The second electron miniband of an InGaAs-based superlattice with five layers in 12.7 nm

At zero in-plane momentum, an electron's envelope u(z) has H = −(d/dz) p (d/dz) + V, with p = (38.1/m) meV nm² for a relative mass m. These model layers repeat without end:

layer | material | d (nm) | V (meV) | m
1 | In0.52Al0.48As | 2.5 | 520 | 0.075
2 | In0.53Ga0.47As | 2.5 | 0 | 0.043
3 | InP | 2.5 | 240 | 0.08
4 | In0.52Al0.48As | 1.2 | 520 | 0.075
5 | In0.53Ga0.47As | 4 | 0 | 0.043

Enclose miniband 2 for all Bloch vectors, in meV.

All bounds are rounded outwards (lower ones down, upper ones up). Widths, gaps and percentages come from the printed bounds.

A free (Neumann) cut lets u jump, so it can only lower the levels. A hard (Dirichlet) one forces u = 0, and can only raise them. Neither leaves any dependence on the Bloch vector. Cutting all five interfaces leaves boxes with levels V + p(jπ/d)², from j = 0 if free and j = 1 if hard. Here p ≈ 508.0, 886.05, 476.3, 508.0, 886.05 and pπ²/d² ≈ 802.2, 1399, 752.1, 3482, 546.6. Rounded outwards, the free levels start 0, 0, 240 and the hard ones 547, 993, 1323.

Cutting through the middles of layers 1 and 4 leaves two wells.

between layers | lowest free levels ≥ | lowest hard levels ≤
1 and 4 | 175.2, 449.9 | 221.0, 701.4
4 and 1 | 116.6, 533.6 | 219.3, 923.8

Sorted, these put miniband 2 in [175.2, 221.0] and miniband 3 above 449.9, which proves a gap between them.

Each level is certified by a count. A layer's solution with end values u and w gives ⟨H − E⟩ = a(u² + w²) − 2buw, where q = √(|E − V|/p), a = pq cot qd and b = pq/sin qd (hyperbolic if E < V). Adding these forms gives an exact Schur complement, a cyclic matrix in which neighbouring interfaces couple by −b (the last by +b if u is antiperiodic). So the levels below E number Σ ⌊qd/π⌋, over layers with E > V, plus that matrix's negative pivots (Wittrick–Williams).

By Floquet theory the bottom of miniband 2 is the second antiperiodic level. At E = 195.4, with p and q unrounded in the later columns:

layer | E − V | q | qd | a | b
1 | −324.6 | 0.7994 | 1.998 | 421.277 | 112.149
2 | 195.4 | 0.4696 | 1.174 | 174.344 | 451.142
3 | −44.6 | 0.3060 | 0.765 | 226.293 | 173.112
4 | −324.6 | 0.7994 | 0.959 | 545.848 | 364.765
5 | 195.4 | 0.4696 | 1.878 | −132.199 | 436.589

From the interface before layer 1, the diagonal is 289.078, 595.621, 400.637, 772.141, 413.649 and the corner entry 436.589. These rounded entries have pivots 289, 552, 32.0, −164, 0.68, of the same signs as the exact ones, so the count is 0 + 1 = 1 and the bottom is above 195.4.

The top of miniband 2 is the second periodic level. At E = 215.2:

layer | E − V | q | qd | a | b
1 | −304.8 | 0.7746 | 1.936 | 410.21 | 115.90
2 | 215.2 | 0.4928 | 1.232 | 153.84 | 462.97
3 | −24.8 | 0.2282 | 0.570 | 210.73 | 180.55
4 | −304.8 | 0.7746 | 0.930 | 538.76 | 368.00
5 | 215.2 | 0.4928 | 1.971 | −184.88 | 474.19

From the interface before layer 1, the diagonal is 225.33, 564.05, 364.57, 749.49, 353.88 and the corner entry −474.19. These rounded entries have pivots 225, 504, −60.3, 1290, −2.1, of the same signs as the exact ones, so the count is 0 + 2 = 2 and the top is below 215.2.

Bisecting on the same count gives the levels for each choice of cut:

cut at | bottom ≥ | top ≤ | excess over the last row's width | time
every interface | 0 | 993 | 4925% | –
every barrier | 175.2 | 221.0 | 132% | 0.2 s
middle of layer 1 only | 184.7 | 220.8 | 83% | 55 ms on average
middle of layer 2 only | 171 | 456 | 1342% | –
middle of layer 3 only | 171.4 | 257.3 | 335% | –
middle of layer 4 only | 192.4 | 220.2 | 41% | –
middle of layer 5 only | 156 | 483 | 1555% | –
no cut | 195.40 | 215.16 | – | 55 ms

The free cut in layer 1 loses about 11 at the bottom. Adding γu² just after it and subtracting γu² just before it changes nothing in the uncut crystal, but makes the bound 192.96 at γ = 200, 195.40 at γ = 390 and 184.55 at γ = 780 meV nm. These γ are chosen from the uncut crystal's edge state, as about half, once and twice its p(du/dz)/u ≈ 390 there.

With no cut, the bottom is also at most 195.41 and the top at least 215.15, so the width lies in [19.74, 19.76]. Miniband 1 ends in [155.93, 155.94], so the gap below lies in [39.46, 39.48]. Miniband 3 starts in [491.77, 491.78], so the gap above lies in [276.61, 276.63].